The occupation of 2e in the methyl anion from density matrices under an energy cap

The methyl anion, CH₃⁻, has three equal bonds from C, spaced evenly about the z axis at the polar angle ∠HCz, one of them in the yz plane. It has C–H = 1.14 Å and ∠HCz = 62°. Ĥ is the Coulomb Hamiltonian of 8 electrons (2 more are frozen) in 7 orbitals: 2a₁² 1e⁴ 3a₁² of Hartree–Fock (RHF) in aug-cc-pVDZ, and the 3 virtual combinations closest to the STO-3G space. Its rounded integrals define a finite-basis problem, not the continuum one. Energies are in mEh, with totals counted from E(RHF) = −39.508 Eh. The Fock levels are 2a₁ −615 (54% on C), 1e −234 (54% on H), 3a₁ −46 (94% on C), 2e 873 (54% on C) and 4a₁ 942 (52% on C). Percentages are uncertified weights of orbitals on sets of like atoms and, below, of vectors in excitations i → a of the RHF determinant (only the largest are listed).

ψ is the lowest of 260 ¹A′ states (in Cs), and A is the occupation of 2e, the number of electrons in that shell. Operators are projected on these states. Enclose ⟨A⟩ in ψ by semidefinite programs over the 365 elements of the one- and two-electron density matrices, given the electron number N, the spin S and an upper bound U on the energy. Bounds are rounded outwards. Widths are taken from the printed bounds; other table entries, intermediate steps and diagnostics use unrounded values.

The one-electron matrix of A has the rounded eigenvalues 0 (×5), 1 (×2). Filling the unrounded ones from either end with 4 pairs gives A₋ = 0 ≤ A ≤ A₊ = 4. Every state has ⟨O†O⟩ ≥ 0 for O ~ aa (D), a†a† (Q) and a†a (G), and ⟨O†O + OO†⟩ ≥ 0 for aaa (T1) and a†aa (T2). For O ~ a†a that keep its spin and spatial symmetry, the eigenstate ψ also obeys 11 Brillouin equations ⟨[Ĥ, O]⟩ = 0 (B) and, being the lowest, stability, ⟨[O†, [Ĥ, O]]⟩ ≥ 0 (St). So ⟨A⟩ lies between the extremes of A over all density matrices that pass these tests and have ⟨Ĥ⟩ ≤ U; no gap is needed. With U = −55.82, from full CI, verified dual solutions give these intervals, whose widths are in units of 0.0475, the distance from RHF's 0 to the uncertified true 0.0475:
conditions | largest block | seconds | energy ≥ | ⟨A⟩ | width
D and occupations ≤ 2 | 18 | 0.20 | −2065 | [A₋, 3.68] | 77
DQ | 18 | 0.32 | −171 | [0.00, 0.52] | 11
DQG | 29 | 0.68 | −62.7 | [0.021, 0.108] | 1.8
DQG + B | 29 | 0.68 | −62.7 | [0.021, 0.108] | 1.8
DQG + T1 + T2 | 185 | 19 | −55.93 | [0.0432, 0.0527] | 0.20
DQG + T1 + T2 + B | 185 | 19 | −55.93 | [0.0432, 0.0527] | 0.20

B removes under 3% of the DQG width. It cannot raise the energy bound, since the relaxed set is closed under orbital rotations. T1 and T2 take the distance from that bound to U from 6.88 to 0.11, for which a square-root law predicts a width of 0.087×√(0.11/6.88) ≈ 0.011; it is 0.0095. Keeping occupations between 0 and 2, DQG + B gives [0.019, 0.118] without D, [0.01, 0.16] without Q and [0.00, 0.52] without G.

On states of this N and S, with the squares O†O sorted by O's spin, the DQG certificates read, with rounded multipliers, A − 0.021 ⪰ 0.00187(U − Ĥ) + squares, whose mean in ψ includes 54% from singlet G, 23% from triplet G and 12% from triplet Q; and 0.108 − A ⪰ 0.00444(U − Ĥ) + squares, whose mean in ψ includes 45% from singlet G, 22% from singlet Q and 19% from triplet G. DQG's extreme one-electron density matrices (uncertified) differ most in:
element | of A | at the minimum | in ψ | at the maximum
2e (one orbital) | 1 | 0.011 | 0.024 | 0.054
1e (one orbital) | 0 | 1.989 | 1.976 | 1.953
3a₁ | 0 | 1.994 | 1.993 | 1.979
2a₁ | 0 | 1.989 | 1.987 | 1.979
The minimum has |⟨[Ĥ, O]⟩| = 0.51 for the rotation of 1e into 2e, and a violated doublet T2 condition, led by a†(2e) a(2e) a(1e). The maximum has |⟨[Ĥ, O]⟩| = 0.87 for the rotation of 1e into 2e, and a violated doublet T2 condition, led by a†(1e) a(2e) a(1e).

Looser caps give these intervals, beside the extremes over genuine states under the same cap:
cap U | all ¹A′ states (uncertified) | DQG | DQG + B | DQG + B + St
none | – | [A₋, A₊] | [A₋, A₊] | [A₋, 3.22]
0 (RHF) | [0.00, 0.23] | [A₋, 0.27] | [A₋, 0.27] | [A₋, 0.27]
−54.4 (CISD) | [0.032, 0.067] | [0.018, 0.114] | [0.018, 0.114] | [0.018, 0.114]
−55.82 (full CI) | [0.0464, 0.0486] | [0.021, 0.108] | [0.021, 0.108] | [0.021, 0.108]

With no cap, B and St leave 80% of DQG's interval, and B alone 100%.